The low levels of He₂H₂⁵⁺ as an evenly spaced chain

Nuclei 1–4, of charges 1, 2, 2, 1, are fixed on the z axis at 0, 1.2, 2.4 and 3.6. An electron in ℝ³, at distances r₁, …, r₄ from them, has H = −½Δ − 1/r₁ − 2/r₂ − 2/r₃ − 1/r₄ in atomic units. Which levels lie below −1.71125, and in what order?

Bounds are rounded outwards (lower ones down, upper ones up). Gaps come from the printed bounds.

The point group D∞h makes the sites within {1,4} and {2,3} equivalent. Sectors with axial angular momentum 0, 1, 2 are σ, π, δ, and g or u is the parity; πu and πg are 2-fold. The second level of σg is called 2σg. One s orbital on each of the 4 sites spans 2×σg and 2×σu, and the 12 p orbitals span 2×σg, 2×σu, 2×πu and 2×πg.

The table gives the distances Rᵢⱼ and, from their unrounded values, the potential of the other charges Zⱼ and ⟨H⟩ (rounded up) in each nucleus's own 1s orbital.
site | to 1 | to 2 | to 3 | to 4 | Σ Zⱼ/Rᵢⱼ | 1s energy
1 | 0 | 1.2 | 2.4 | 3.6 | 2.78 | −2.92
2 | 1.2 | 0 | 1.2 | 2.4 | 2.92 | −4.84

By Birman–Schwinger, the levels below −(1.85)²/2 are as many as the eigenvalues above 1.85 of Σ ZᵢPᵢₙ/n, where Zᵢ is site i's charge and Pᵢₙ projects on its shell n of Sturmians (hydrogen orbitals with exponent 1.85) in the inner product of −½Δ + 1.71125. Past shell N, replacing 1/n by 0 can only lower that count, and by 1/(N+1) only raise it. The larger count is finite once 6/(N+1) < 1.85, from N = 3 on. Interval arithmetic gives these numbers of levels in each sector, and of states in all:
N | σg | σu | πu | πg | others | states | time
2 | ≥1 | ≥1 | ≥0 | ≥0 | ≥0 | ≥2 | 10 ms
3 | 2–4 | 1–3 | 1 | 0–1 | 0 | 5–11 | 30 ms
4 | 3 | 1–2 | 1 | 0–1 | 0 | 6–9 | 50 ms
6 | 3 | 2 | 1 | 1 | 0 | 9 | 50 ms
Once angular momentum 3 has no level, the centrifugal term empties all higher ones. So exactly 9 states, not counting spin, lie below −1.71125.

Moving the exponent from 1.85 until a count changes encloses each level E.
level | N=4 (0.1 s) | N=8 (0.1 s) | N=20 (1.0 s) | functions | last gap/(−E)
1σg | [−5.39, −4.92] | [−5.266, −5.204] | [−5.2449, −5.2394] | 420 | 0.1%
2σg | [−2.85, −2.20] | [−2.693, −2.641] | [−2.6789, −2.6760] | 420 | 0.1%
3σg | [−2.18, −1.75] | [−2.046, −1.997] | [−2.0292, −2.0255] | 420 | 0.2%
1σu | [−4.36, −3.57] | [−4.151, −4.059] | [−4.1210, −4.1128] | 420 | 0.2%
2σu | [−2.56, −1.62] | [−2.25, −2.11] | [−2.2081, −2.1989] | 420 | 0.4%
1πu | [−2.66, −2.44] | [−2.6163, −2.6065] | [−2.61440, −2.61416] | 380 | 0.009%
1πg | [−1.93, −1.52] | [−1.856, −1.838] | [−1.85274, −1.85245] | 380 | 0.02%
Of 17 pairs of levels in different sectors, these columns order 11, 17 and 17. N = 20 proves 1σg < 1σu < 2σg < 1πu < 2σu < 3σg < 1πg.

The first excitation, to 1σu, costs between 1.11 and 1.14.

With all lengths times 2, N = 20 gives 1σg in [−3.563, −3.543], 1σu in [−3.366, −3.340], 2σg in [−1.9834, −1.9798], 1πu in [−1.84775, −1.84708], 2σu in [−1.8797, −1.8706], 3σg in [−1.692, −1.672] and 1πg in [−1.5112, −1.5101]. So on the way 1πu crosses 2σu.